A strict-correlation bound on the ground state of four electrons hopping on 11 sites of a square lattice

A finite lattice model has four spin-½ electrons, at most two per site. The sites are A (3,0), B (0,1), C (1,1), D (2,1), E (3,1), F (4,1), G (1,2), H (2,2), J (0,3), K (1,3), L (2,3):

        A
  B C D E F
    G H
  J K L

The softened Coulomb pair energy 120/√(r² + 1) is rounded to w = 85, 69, 54, 49, 40, 38, 36, 32, 29, 28, 26 at squared distances r² = 1, 2, 4, 5, 8, 9, 10, 13, 16, 18, 20. A pair on one site has w = 120. A uniform field, adding 26 per unit of the first coordinate, gives the rounded site energies v = A 78, B 0, C 26, D 52, E 78, F 104, G 26, H 52, J 0, K 26, L 52. With n_i counting the particles on site i, the Hamiltonian is Ĥ = T + Σ v_i n_i + W, where W is the total repulsion and T hops with amplitude −t = −30 along the bonds AE, BC, CD, CG, DE, DH, EF, GH, GK, HL, JK, KL. E₀ is its lowest eigenvalue.

Bounds are rounded outwards (lower ones down, upper ones up). Gaps come from the printed numbers.

The pair energies are
    A   B   C   D   E   F   G   H   J   K   L
A 120  36  49  69  85  69  40  49  28  32  36
B     120  85  54  38  29  69  49  54  49  40
C         120  85  54  38  85  69  49  54  49
D             120  85  54  69  85  40  49  54
E                 120  85  49  69  32  40  49
F                     120  36  49  26  32  40
G                         120  85  69  85  69
H                             120  49  69  85
J                                 120  85  54
K                                     120  85
L                                         120

Upper bounds. Without hopping, the best configuration (list of occupied sites) is ABJL, with repulsion 36 + 28 + 36 + 54 + 40 + 54 = 248 and site energy 130, so E₀ ≤ 378. A trial vector from diagonalizing 3025 states of least |S_z| gives E₀ ≤ 235.68, with ⟨n⟩ = A 0.23, B 0.70, C 0.34, D 0.23, E 0.39, F 0.12, G 0.23, H 0.15, J 0.78, K 0.59, L 0.25 (rounding makes them total 4.01). Gaps are relative to the 142.32 that hopping gains.

Lower bounds. For any potential u, Ĥ = (T + Σ (v_i + u_i) n_i) + (W − Σ u_i n_i). The first part describes free fermions, and is at least the sum of its lowest filled levels, which are rounded down here. The second is classical, and is at least its minimum over the 880 configurations.
1. Take u = 0. The filled levels sum to −2·44.82 − 2·24.10 = −137.84. The classical minimum is 242, at ABFJ. So E₀ ≥ 104.16 (gap 92%).
2. Take u = −v, which leaves bare hopping. The filled levels sum to −2·77.99 − 2·52.64 = −261.26. The classical minimum is 248 + 130 = 378, at ABJL. So E₀ ≥ 116.74 (gap 84%).
3. Take the mean field of the trial occupations, Σ_{j≠i} w_ij ⟨n_j⟩ + 60⟨n_i⟩, rounded and shifted: u = (12, 47, 82, 71, 33, 0, 106, 83, 52, 77, 58). The filled levels sum to 2·26.93 + 2·34.29 = 122.44. The classical minimum is 265 − 204 = 61, at ACJL. So E₀ ≥ 183.44 (gap 37%).
4. Maximize over u, which is Kohn–Sham theory with the strictly correlated functional, and round: u = (11, 66, 88, 69, 30, 0, 114, 87, 76, 95, 60). The filled levels sum to 2·38.53 + 2·52.81 = 182.68. The classical minimum is 311 − 286 = 25, at ABGK (tied with 10 others). So E₀ ≥ 207.68 (gap 20%).

Before u is rounded, mixtures of the free ground states and of the classical minima share one density, A 0.21, B 0.58, C 0.42, D 0.30, E 0.38, F 0.11, G 0.21, H 0.16, J 0.81, K 0.56, L 0.26 (uncertified). The determinant of the filled levels is itself a trial state, with energy at most 257.1. The gap of 28.00 has two sources: the trial vector lies 9.30 above step 4's sum of levels and 18.70 above its classical minimum. Eight of the vector's likeliest configurations are
configuration | repulsion W | Σu | W − Σu above its minimum | probability
BEJK | 38 + 54 + 49 + 32 + 40 + 85 = 298 | 267 | 6 | 0.064
BEJL | 38 + 54 + 40 + 32 + 49 + 54 = 267 | 232 | 10 | 0.037
BDJK | 54 + 54 + 49 + 40 + 49 + 85 = 331 | 306 | 0 | 0.035
ABJK | 36 + 28 + 32 + 54 + 49 + 85 = 284 | 248 | 11 | 0.033
BEGJ | 38 + 69 + 54 + 49 + 32 + 69 = 311 | 286 | 0 | 0.031
CEJK | 54 + 49 + 54 + 32 + 40 + 85 = 314 | 289 | 0 | 0.029
BEHJ | 38 + 49 + 54 + 69 + 32 + 49 = 291 | 259 | 7 | 0.022
ABJL | 36 + 28 + 36 + 54 + 40 + 54 = 248 | 213 | 10 | 0.021

Changing the hopping, with u optimized anew and each gap relative to that hopping's gain:
t | E₀ ≥, with u = 0 | E₀ ≥, best u | E₀ ≤ | gap
2 | 241.3 | 375.81 | 376.99 | 117%
5 | 238.0 | 366.32 | 371.55 | 81%
15 | 203.0 | 311.63 | 328.93 | 35%
30 | 104.1 | 207.68 | 235.68 | 20%
50 | −49.0 | 54.29 | 87.28 | 11%
200 | −1314.6 | −1219.80 | −1177.03 | 2.8%